Is there a gap in a qutrit chain with the moves 01 ↔ 02 and 12 ↔ 22?

Each site of an infinite chain has the states |0⟩, |1⟩, |2⟩, and H = Σhᵢ, where hᵢ acts on 2 consecutive sites as P₁ + P₂, with orthogonal projectors on
P₁: |01⟩ − |02⟩
P₂: 2|12⟩ − |22⟩
Bound Δ, the infimum of the positive spectrum over all finite defects and domain walls between zero-energy states.

All bounds are rounded outwards (lower ones down, upper ones up). The percentage width comes from the printed bounds.

The moves conserve the count N(1) + N(2). Up to period 3, the repeating patterns on which no term acts are 0 and 1.

Upper bounds. H maps a finite defect in such patterns only to other shapes and positions of it, and any positive level among these is at least Δ. A search of hundreds of defects for low levels gave these examples:
- …000 12 000… and …000 22 000… form a closed class, which stays in place. On it 10H = [[13,−9], [−9,7]]. Here the lowest level is (10 − 3√10)/10 ≤ 0.05132.
- …000 112 000…, …000 212 000…, …000 122 000… and …000 222 000… form a closed class, which stays in place. On it 10H = [[13,−5,−4,0], [−5,13,0,−4], [−4,0,15,−9], [0,−4,−9,9]]. Here the lowest level is at most 0.04290, a root of 50x³ − 200x² + 195x − 8.
- …000 11112 000… belongs to a closed class of 16 shapes, which stays in place. Here the lowest level is at most 0.042244.

On 3 sites, h₁+h₂ splits the strings on which it acts into connected classes:
001 002 (and 6 more with this spectrum): [[1,−1], [−1,1]]/2, eigenvalues 0, 1
012 022: [[13,−9], [−9,7]]/10, characteristic polynomial 10x² − 20x + 1, eigenvalues (10 − 3√10)/10, (10 + 3√10)/10
112 122 212 222: [[4,−2,0,0], [−2,5,0,−2], [0,0,4,−2], [0,−2,−2,2]]/5, characteristic polynomial x(x − 1)(5x² − 10x + 4), eigenvalues 0, (5 − √5)/5, 1, (5 + √5)/5

A short certificate, checked exactly, is M = 0.188{h₁,h₂} + 0.397{h₂,h₃} + 0.415{h₃,h₄} + 0.45{h₁,h₃} + 0.55{h₂,h₄} + {h₁,h₄} + ΣᵢΣ_P aᵢ(P) Pᵢ ≥ 0, where h = ΣP:
projector | a₁, a₂, a₃, a₄ | 1 − Σa
P₁ | 0.156, 0.384, 0.443, 0.001 | 0.016
P₂ | 0.044, 0.218, 0.37, 0.352 | 0.016
The anticommutators have total weight 1 at each distance up to 3, as in H², and farther terms commute and have products ≥ 0. So the translates of M add up to at most H² − 0.016H, and Δ ≥ 0.016.

Lower bounds. Let εₘ be the least nonzero level of m consecutive terms with open ends. Terms more than 1 apart commute, so their products are ≥ 0, and ‖h‖ ≤ 1. Squaring the block and adding its translates, as Knabe did, then gives Δ ≥ (mεₘ − 1)/(m − 1), which no length below makes positive. More flexibly, a semidefinite program makes Σᵢⱼhᵢhⱼ/(m − |i − j|) − γΣhᵢ/m + Y⊗1 − 1⊗Y ≥ 0 on the block, where Y acts on the excited states of m − 1 terms, within each class of strings that they connect. Over all translates Y cancels and only distant products are missing, so H² ≥ γH and Δ ≥ γ.
m | largest matrix | εₘ ≥ | in the class of | unknowns in Y | γ | seconds
2 | 4 | 0.0513 | 012 | 2 | fails (≈ −0.076) | 0.02
3 | 8 | 0.0428 | 0112 | 16 | 0.0364 | 0.1
4 | 16 | 0.0423 | 01112 | 94 | 0.04190 | 0.3
5 | 32 | 0.0422 | 011112 | 480 | 0.042188 | 1
6 | 64 | 0.0422 | 0111112 | 2294 | 0.042218 | 7
7 | 128 | 0.0422 | 01111112 | – | not run | 0.4
8 | 256 | 0.0422 | 011111112 | – | not run | 0.9

What mattered at m = 5. Each version of that inequality is limited by a worst block state (uncertified), whose products at distance 0, 1, … add up to about the best γ, in units of its energy. With Y = 0 it has 8, 20, 27, 30, 15% of its energy on successive terms (averaged over degenerate states), whereas Y forces equal shares.
version | % of its energy in the leading parts of h | products by distance | γ
Y = 0 | P₁: 50, P₂: 50 | 1.000, −1.186, ≈0, ≈0, ≈0 | none
no products beyond distance 1 | P₂: 59, P₁: 41 | 1.000, −1.049 | none
full | P₂: 56, P₁: 44 | 1.0000, −1.0033, 0.0437, 0.0017, 0.0001 | 0.042188

So 0.042218 ≤ Δ ≤ 0.042244, a width of 0.062% of the upper bound.